Mean-field theory and entanglement in the XY model in a field on two triangles that share a side

Each site has a spin ½ with Pauli matrices X, Y, Z, and a string is a product of these. Is the lowest energy of a product of single-site states also a lower bound on the lowest eigenvalue E₀?
  (a) H = 4X₁X₂ + 4X₁X₃ + 2X₂X₃ + 4X₂X₄ + 4X₃X₄ + 4Y₁Y₂ + 4Y₁Y₃ + Y₂Y₃ + 4Y₂Y₄ + 4Y₃Y₄ − Z₁ − 4Z₂ − 4Z₃ − Z₄
  (b) H = 2X₁X₂ − 3X₁X₃ + 2X₂X₃ + 2X₂X₄ − 3X₃X₄ + 3Y₁Y₂ + Y₁Y₃ + Y₂Y₃ + 3Y₂Y₄ + Y₃Y₄ − 5Z₁ − 5Z₂ − 5Z₃ − 5Z₄

Bounds are rounded outwards (lower ones down, upper ones up). Percentages come from the rounded numbers as printed.

(a) Such a product, with Bloch vectors (xᵢ, yᵢ, zᵢ), has the energy E = 4x₁x₂ + 4x₁x₃ + 2x₂x₃ + 4x₂x₄ + 4x₃x₄ + 4y₁y₂ + 4y₁y₃ + y₂y₃ + 4y₂y₄ + 4y₃y₄ − z₁ − 4z₂ − 4z₃ − z₄. Each vector has length at most 1, so with one Lagrange multiplier for each site,
  L = 8(x₁² + y₁² + z₁²) + 9(x₂² + y₂² + z₂²) + 9(x₃² + y₃² + z₃²) + 8(x₄² + y₄² + z₄²) ≤ 34,
and completing the squares gives
  2E + L + 137/36 = (1/8)(8z₁ − 1)² + (1/8)(8z₄ − 1)² + (1/9)(9z₂ − 4)² + (1/9)(9z₃ − 4)² + 2(2x₁ + x₂ + x₃)² + (1/7)(7x₂ + 4x₄)² + (1/7)(7x₃ + 4x₄)² + (24/7)x₄² + 2(2y₁ + y₂ + y₃)² + 2(y₂ + y₃ + 2y₄)² + (1/5)(5y₂ − 3y₃)² + (16/5)y₃².
So every product of single-site states, and every mixture of them, has E ≥ −(34 + 137/36)/2 = −1361/72 ≥ −18.9028.

Now allow entanglement, and start from the state with X₁X₂ = Y₁Y₂ = X₃X₄ = Y₃Y₄ = −1. With c = cos θ and s = sin θ, U = exp(iθG/2) has U†PU = cP + i·sPG if P anticommutes with G. Apply U in turn for
  G = X₁Z₂Y₃, c₁ = 4/5, s₁ = 3/5
  G = X₂Y₃Z₄, c₂ = 4/5, s₂ = 3/5
  G = Y₃X₄, c₃ = 40/41, s₃ = −9/41
  G = Y₁X₂, c₄ = 24/25, s₄ = 7/25
Only products of the fixed strings have nonzero means in the starting state, so ⟨X₁X₂⟩ = −c₁c₄ = −96/125, ⟨X₁X₃⟩ = −s₂c₃c₄ + s₁s₃s₄ = −3069/5125, ⟨X₂X₃⟩ = c₁s₂c₃ = 96/205, ⟨X₂X₄⟩ = −s₂ = −3/5, ⟨X₃X₄⟩ = −c₁c₃ = −32/41, ⟨Y₁Y₂⟩ = −c₂c₄ = −96/125, ⟨Y₁Y₃⟩ = −s₁ = −3/5, ⟨Y₂Y₃⟩ = s₁c₂c₄ = 288/625, ⟨Y₂Y₄⟩ = −s₁c₃c₄ + s₂s₃s₄ = −3069/5125, ⟨Y₃Y₄⟩ = −c₂c₃ = −32/41, ⟨Z₁⟩ = −c₁s₄ = −28/125, ⟨Z₂⟩ = c₂s₄ = 28/125, ⟨Z₃⟩ = −c₁s₃ = 36/205, ⟨Z₄⟩ = c₂s₃ = −36/205. This gives ⟨H⟩ = 4·(−96/125) + 4·(−3069/5125) + 2·(96/205) + 4·(−3/5) + 4·(−32/41) + 4·(−96/125) + 4·(−3/5) + 288/625 + 4·(−3069/5125) + 4·(−32/41) + 28/125 − 4·(28/125) − 4·(36/205) + 36/205 ≤ −21.7799. That is 15% deeper than the bound on products. So mean-field theory gives no lower bound, and every ground state is entangled.

On any set of mutually anticommuting strings P, Σ⟨P⟩² ≤ 1, because the operator Σ⟨P⟩P has the mean Σ⟨P⟩² and squares to that same number. These inequalities can be added with weights. The weighted sets
  3 × {X₁X₃, Y₁Y₂, Z₁}
  1 × {X₂X₃, Y₁Y₂, Z₂}
  1 × {X₂X₃, Y₁Y₃, Z₃}
  3 × {X₂X₄, Y₁Y₂, Z₂}
  1 × {X₂X₄, Y₂Y₃, Z₂}
  6 × {X₃X₄, Y₁Y₃, Z₃}
  1 × {X₃X₄, Y₂Y₃, Z₃}
  7 × {X₁X₂, Y₂Y₄, Z₂}
  4 × {X₁X₃, Y₃Y₄, Z₃}
  1 × {X₂X₃, Y₃Y₄, Z₃}
  3 × {X₂X₄, Y₃Y₄, Z₄}
add up to 7⟨X₁X₂⟩² + 7⟨X₁X₃⟩² + 3⟨X₂X₃⟩² + 7⟨X₂X₄⟩² + 7⟨X₃X₄⟩² + 7⟨Y₁Y₂⟩² + 7⟨Y₁Y₃⟩² + 2⟨Y₂Y₃⟩² + 7⟨Y₂Y₄⟩² + 8⟨Y₃Y₄⟩² + 3⟨Z₁⟩² + 12⟨Z₂⟩² + 13⟨Z₃⟩² + 3⟨Z₄⟩² ≤ 31. By Cauchy–Schwarz, with each squared coupling divided by its coefficient in that sum,
  ⟨H⟩² ≤ 31·(16/7 + 16/7 + 4/3 + 16/7 + 16/7 + 16/7 + 16/7 + 1/2 + 16/7 + 16/8 + 1/3 + 16/12 + 16/13 + 1/3) = 55769/78,
so all states have ⟨H⟩ ≥ −26.7393.

Hence −26.7393 ≤ E₀ ≤ −21.7799, a gap of 23% of the trial energy's depth below the spectrum's mean (at 0). Numerically (uncertified) E₀ ≈ −22.0865, so the lower bound has 94% of the slack.

(b) Here E = 2x₁x₂ − 3x₁x₃ + 2x₂x₃ + 2x₂x₄ − 3x₃x₄ + 3y₁y₂ + y₁y₃ + y₂y₃ + 3y₂y₄ + y₃y₄ − 5z₁ − 5z₂ − 5z₃ − 5z₄. With
  L = 6(x₁² + y₁² + z₁²) + 7(x₂² + y₂² + z₂²) + 7(x₃² + y₃² + z₃²) + 6(x₄² + y₄² + z₄²) ≤ 26,
we have
  2E + L + 325/21 = (1/6)(6z₁ − 5)² + (1/6)(6z₄ − 5)² + (1/7)(7z₂ − 5)² + (1/7)(7z₃ − 5)² + (1/6)(6x₁ + 2x₂ − 3x₃)² + (1/6)(2x₂ − 3x₃ + 6x₄)² + 4(x₂ + x₃)² + (5/3)x₂² + (1/6)(6y₁ + 3y₂ + y₃)² + (1/6)(3y₂ + y₃ + 6y₄)² + 4y₂² + (20/3)y₃².
So every product of single-site states has E ≥ −(26 + 325/21)/2 = −871/42 ≥ −20.7381.

Now allow entanglement, and start from the state with Z₁ = Z₂ = Z₃ = Z₄ = 1. Apply U in turn for
  G = Y₃X₄, c₁ = 12/13, s₁ = −5/13
  G = Y₁X₃, c₂ = 12/13, s₂ = −5/13
  G = Y₂X₃, c₃ = 24/25, s₃ = 7/25
Then ⟨X₁X₂⟩ = s₂s₃ = −7/65, ⟨X₁X₃⟩ = −s₂ = 5/13, ⟨X₂X₃⟩ = −s₃ = −7/25, ⟨X₂X₄⟩ = s₁s₃ = −7/65, ⟨X₃X₄⟩ = −s₁ = 5/13, ⟨Y₁Y₂⟩ = ⟨Y₂Y₄⟩ = 0, ⟨Y₁Y₃⟩ = c₁s₂c₃ = −288/845, ⟨Y₂Y₃⟩ = c₁c₂s₃ = 1008/4225, ⟨Y₃Y₄⟩ = s₁c₂c₃ = −288/845, ⟨Z₁⟩ = c₂ = 12/13, ⟨Z₂⟩ = c₃ = 24/25, ⟨Z₃⟩ = c₁c₂c₃ = 3456/4225, ⟨Z₄⟩ = c₁ = 12/13. This gives ⟨H⟩ = 2·(−7/65) − 3·(5/13) + 2·(−7/25) + 2·(−7/65) − 3·(5/13) − 288/845 + 1008/4225 − 288/845 − 5·(12/13) − 5·(24/25) − 5·(3456/4225) − 5·(12/13) ≤ −21.8622. That is 5.4% deeper than the bound on products, so the ground state is entangled.

The weighted sets
  6 × {X₁X₃, Y₁Y₂, Z₁}
  3 × {X₂X₃, Y₁Y₃, Z₃}
  2 × {X₂X₄, Y₁Y₂, Z₂}
  2 × {X₃X₄, Y₂Y₃, Z₃}
  4 × {X₁X₂, Y₂Y₄, Z₂}
  4 × {X₃X₄, Y₂Y₄, Z₄}
  1 × {X₂X₃, Y₃Y₄, Z₃}
  2 × {X₂X₄, Y₃Y₄, Z₄}
add up to 4⟨X₁X₂⟩² + 6⟨X₁X₃⟩² + 4⟨X₂X₃⟩² + 4⟨X₂X₄⟩² + 6⟨X₃X₄⟩² + 8⟨Y₁Y₂⟩² + 3⟨Y₁Y₃⟩² + 2⟨Y₂Y₃⟩² + 8⟨Y₂Y₄⟩² + 3⟨Y₃Y₄⟩² + 6⟨Z₁⟩² + 6⟨Z₂⟩² + 6⟨Z₃⟩² + 6⟨Z₄⟩² ≤ 24. By Cauchy–Schwarz,
  ⟨H⟩² ≤ 24·(4/4 + 9/6 + 4/4 + 4/4 + 9/6 + 9/8 + 1/3 + 1/2 + 9/8 + 1/3 + 25/6 + 25/6 + 25/6 + 25/6) = 626,
so all states have ⟨H⟩ ≥ −√626 ≥ −25.0200.

Hence −25.0200 ≤ E₀ ≤ −21.8622, a gap of 14% of the trial energy's depth below the spectrum's mean (at 0). Numerically E₀ ≈ −21.9074, so the lower bound has 99% of the slack.